Exact dimer ground states of a spin-½ chain with one dimer per cell

Each cell n ∈ ℤ has spins aₙ and bₙ of length ½ (ħ = 1), in that order. With Tₙ = aₙ + bₙ,

H = D + λV, D = Σₙ 0.5 Tₙ², V = Σₙ [aₙ₊₁·Tₙ − bₙ₊₂·Tₙ].

Singlets on these dimers have energy 0. Bracket the range −λ₋ ≤ λ ≤ λ₊ in which no state is lower.

Bounds are rounded outwards (lower ones down, upper ones up), but values after ≈ are rounded to the nearest. Percentages come from the printed bounds.

If C is a spin, or a sum of spins, outside a dimer of total spin T, and has length at most ℓ, then −r T²/2 ≤ C·T ≤ ℓ T²/2, with r = 1 for ℓ = ½ and ℓ + 1 otherwise, the triplet being the worst case. H ≥ 0 as long as each dimer's term in D pays for its terms in λV.

For λ > 0, the terms of V, grouped by dimer, obey aₙ₊₁·Tₙ − bₙ₊₂·Tₙ ≥ −(1 + 1/2) Tₙ²/2, so λ₊ ≥ 2/3. H is also the sum of the translates of

0.11 T₁² + 0.15 T₂² + 0.08 T₃² + 0.16 T₄² + λ[0.2 a₂·T₁ + 0.22 a₃·T₂ + 0.28 a₄·T₃ + 0.3 a₅·T₄ − 0.42 b₃·T₁ − 0.58 b₄·T₂],

which on a₁…a₅ first turns negative at |λ| = 0.7603 for total spin ½, 0.7639 for 3/2, 0.8815 for 5/2 and 1.4406 for 7/2 (and no sooner for any other), so λ₊ ≥ 0.76.

Any state with ⟨λV⟩ < 0 wins once |λ| > ⟨D⟩/|⟨V⟩|. Trial states that gained little or nothing are left out. As a product state that repeats every two cells, couple b₁ + a₃ (spin 1) with a₂ to total spin ½, pointing up, so that, for example, ⟨b₁·a₂⟩ = −1/2, ⟨bᶻ₁⟩ = 1/3 and ⟨aᶻ₂⟩ = −1/6; point b₂ down. Per cell this has ⟨D⟩ = 61/72 and ⟨V⟩ = −8/9, so λ₊ ≤ 61/64 ≈ 0.9531. The best state of a finite run, with singlets elsewhere, gives λ₊ ≤ 0.9488 on a₁…b₅ (total spin 1) and 0.9264 on a₁…b₆ (1). Matrix-product states of bond dimension χ give λ₊ ≤ 0.9601/1.1602 ≤ 0.8276 (χ = 4), 0.9281/1.1364 ≤ 0.8168 (χ = 8), 0.9250/1.1371 ≤ 0.8135 (χ = 16) and 0.9227/1.1361 ≤ 0.8122 (χ = 32). Sharing each term among its copies in a cluster, equally or optimally, gives these lower bounds on λ₊:

best cluster tried of each length | equal shares | optimized | short of 0.8122 by | time
a₁…b₃ | 0.562 | 0.707 | 13% | 0.03 s
a₁…a₄ | 0.629 | 0.726 | 11% | 0.04 s
a₁…b₄ | 0.657 | 0.746 | 8.2% | 0.06 s
a₁…a₅ | 0.742 | 0.760 | 6.4% | 0.08 s
a₁…b₅ | 0.694 | 0.7669 | 5.6% | 0.2 s
a₁…a₆ | 0.7669 | 0.775 | 4.6% | 0.7 s
a₁…b₆ | 0.723 | 0.778 | 4.2% | 3 s

So 0.778 ≤ λ₊ ≤ 0.8122. The lower bound comes from the row a₁…b₆, and the upper from the state with χ = 32, by separate certificates that are not printed.

For λ < 0, the terms of −V, grouped by dimer, obey bₙ₊₂·Tₙ − aₙ₊₁·Tₙ ≥ −(1 + 1/2) Tₙ²/2, so λ₋ ≥ 2/3.

As a product state that repeats every cell, couple a₁ with b₃ to a singlet, so that ⟨a₁·b₃⟩ = −3/4. Per cell this has ⟨D⟩ = 3/4 and ⟨V⟩ = 3/4, so λ₋ ≤ 1. Finite runs give λ₋ ≤ 0.9344 on a₁…b₅ (total spin 1) and 0.9005 on a₁…b₆ (1). Matrix-product states give λ₋ ≤ 0.44107/0.52721 ≤ 0.8367 (χ = 8), 0.44486/0.54453 ≤ 0.817 (χ = 16) and 0.49309/0.60906 ≤ 0.8096 (χ = 32). Clusters give these lower bounds on λ₋:

best cluster tried of each length | equal shares | optimized | short of 0.8096 by | time
a₁…b₃ | 0.467 | 0.707 | 13% | 0.03 s
a₁…a₄ | 0.471 | 0.707 | 13% | 0.04 s
a₁…b₄ | 0.582 | 0.713 | 12% | 0.06 s
a₁…a₅ | 0.610 | 0.717 | 11% | 0.09 s
a₁…b₅ | 0.615 | 0.736 | 9.1% | 0.2 s
a₁…a₆ | 0.637 | 0.738 | 8.8% | 0.8 s
a₁…b₆ | 0.646 | 0.749 | 7.5% | 3 s

So 0.749 ≤ λ₋ ≤ 0.8096. The lower bound comes from the row a₁…b₆, and the upper from the state with χ = 32, by separate certificates that are not printed.